A decomino in the magnetic field B = 2.5

· ■ · · ·
■ ■ ■ ■ ■
■ ■ ■ ■ ·

These unit squares have the origin at the picture's lower left corner. Bound the lowest eigenvalue λ₁ of the continuum (−i∇ − A)², with curl A = B and hard walls.

Bounds, including that on |A|, are rounded outwards (lower ones down, upper ones up). Percentages come from the printed bounds.

The flux is 2.5×10/2π = 3.98 quanta. Take A = B(−0.7y + 1, 0.3x − 0.6).

hull corner | A/B | squared
(5, 1) | (0.3, 0.9) | 0.9
(5, 2) | (−0.4, 0.9) | 0.97
(2, 3) | (−1.1, 0) | 1.21
(1, 3) | (−1.1, −0.3) | 1.3
(0, 2) | (−0.4, −0.6) | 0.52
(0, 0) | (1, −0.6) | 1.36
(4, 0) | (1, 0.6) | 1.36

So |A| ≤ 1.17B, and by the triangle inequality no √λₙ moves faster than 1.17 per unit of B. If the bound so carried for level n exceeds Ritz value n − 1, Lehmann–Goerisch restores tight lower bounds below n. Each step thus spends at least one level. At B = 0, where Lehmann–Goerisch starts the chain from Liu's bound on a higher level, 2.8720 ≤ λ₁ ≤ 2.8723. Each row carries one bound to the next field, checks it against the Ritz value below it, and encloses λ₁ there.

at the old B | new B | carried bound | Ritz | λ₁
λ₃₆ ≥ 57.09 | 0.02 | (√57.09 − 0.0234)² ≥ 56.73 | λ₃₅ ≤ 53.29 | 2.872 to 2.873
λ₃₃ ≥ 50.90 | 0.04 | (√50.90 − 0.0234)² ≥ 50.56 | λ₃₂ ≤ 49.39 | 2.872 to 2.873
λ₃₀ ≥ 46.60 | 0.06 | (√46.60 − 0.0234)² ≥ 46.28 | λ₂₉ ≤ 45.05 | 2.872 to 2.873
λ₂₈ ≥ 44.22 | 0.08 | (√44.22 − 0.0234)² ≥ 43.90 | λ₂₇ ≤ 43.25 | 2.872 to 2.873
λ₂₆ ≥ 42.13 | 0.1 | (√42.13 − 0.0234)² ≥ 41.82 | λ₂₅ ≤ 41.17 | 2.873 to 2.874
λ₂₃ ≥ 39.49 | 0.22 | (√39.49 − 0.1404)² ≥ 37.74 | λ₂₂ ≤ 36.74 | 2.877 to 2.878
λ₂₂ ≥ 36.46 | 0.26 | (√36.46 − 0.0468)² ≥ 35.89 | λ₂₁ ≤ 35.07 | 2.879 to 2.880
λ₂₁ ≥ 34.79 | 0.28 | (√34.79 − 0.0234)² ≥ 34.51 | λ₂₀ ≤ 34.04 | 2.880 to 2.881
λ₂₀ ≥ 33.73 | 0.36 | (√33.73 − 0.0936)² ≥ 32.65 | λ₁₉ ≤ 32.01 | 2.886 to 2.887
λ₁₉ ≥ 31.74 | 0.46 | (√31.74 − 0.117)² ≥ 30.43 | λ₁₈ ≤ 30.00 | 2.895 to 2.896
λ₁₈ ≥ 29.84 | 0.5 | (√29.84 − 0.0468)² ≥ 29.33 | λ₁₇ ≤ 28.93 | 2.899 to 2.900
λ₁₇ ≥ 28.74 | 0.6 | (√28.74 − 0.117)² ≥ 27.49 | λ₁₆ ≤ 27.05 | 2.911 to 2.912
λ₁₆ ≥ 26.87 | 0.7 | (√26.87 − 0.117)² ≥ 25.67 | λ₁₅ ≤ 25.35 | 2.925 to 2.926
λ₁₅ ≥ 25.23 | 0.76 | (√25.23 − 0.0702)² ≥ 24.52 | λ₁₄ ≤ 24.24 | 2.935 to 2.936
λ₁₄ ≥ 24.06 | 0.88 | (√24.06 − 0.1404)² ≥ 22.70 | λ₁₃ ≤ 22.49 | 2.956 to 2.958
λ₁₂ ≥ 22.08 | 1.02 | (√22.08 − 0.1638)² ≥ 20.56 | λ₁₁ ≤ 20.38 | 2.985 to 2.986
λ₁₁ ≥ 20.34 | 1.3 | (√20.34 − 0.3276)² ≥ 17.49 | λ₁₀ ≤ 17.27 | 3.055 to 3.057
λ₁₀ ≥ 17.24 | 1.36 | (√17.24 − 0.0702)² ≥ 16.66 | λ₉ ≤ 16.48 | 3.073 to 3.074
λ₉ ≥ 16.43 | 1.54 | (√16.43 − 0.2106)² ≥ 14.76 | λ₈ ≤ 14.63 | 3.129 to 3.130
λ₈ ≥ 14.54 | 1.6 | (√14.54 − 0.0702)² ≥ 14.00 | λ₇ ≤ 13.82 | 3.149 to 3.150
λ₇ ≥ 13.77 | 1.78 | (√13.77 − 0.2106)² ≥ 12.25 | λ₆ ≤ 12.03 | 3.213 to 3.215
λ₆ ≥ 11.99 | 1.9 | (√11.99 − 0.1404)² ≥ 11.03 | λ₅ ≤ 10.93 | 3.260 to 3.261
λ₅ ≥ 10.85 | 2.06 | (√10.85 − 0.1872)² ≥ 9.651 | λ₄ ≤ 9.497 | 3.327 to 3.328
λ₄ ≥ 9.433 | 2.42 | (√9.433 − 0.4212)² ≥ 7.023 | λ₃ ≤ 6.895 | 3.494 to 3.495
λ₃ ≥ 6.865 | 2.5 | (√6.865 − 0.0936)² ≥ 6.383 | λ₂ ≤ 4.836 | 3.53468 to 3.53509

After 25 steps with 1331 quintic functions (19 s), 3.53468 ≤ λ₁ ≤ 3.53509, a width of 0.062% of the magnetic shift, which is about 3.53509 − 2.8720 = 0.66309. Also 4.834 ≤ λ₂ ≤ 4.836. The Landau bound λ₁ ≥ B reaches 71% of λ₁, and the diamagnetic bound, which is the field-free 2.8720, reaches 81%. Uncertified, the field-free state has the position covariance C ≈ [0.522, −0.015; −0.015, 0.151], so its shift B² det C/tr C ≈ 0.730 in the best linear gauge is 1.10 times the true one.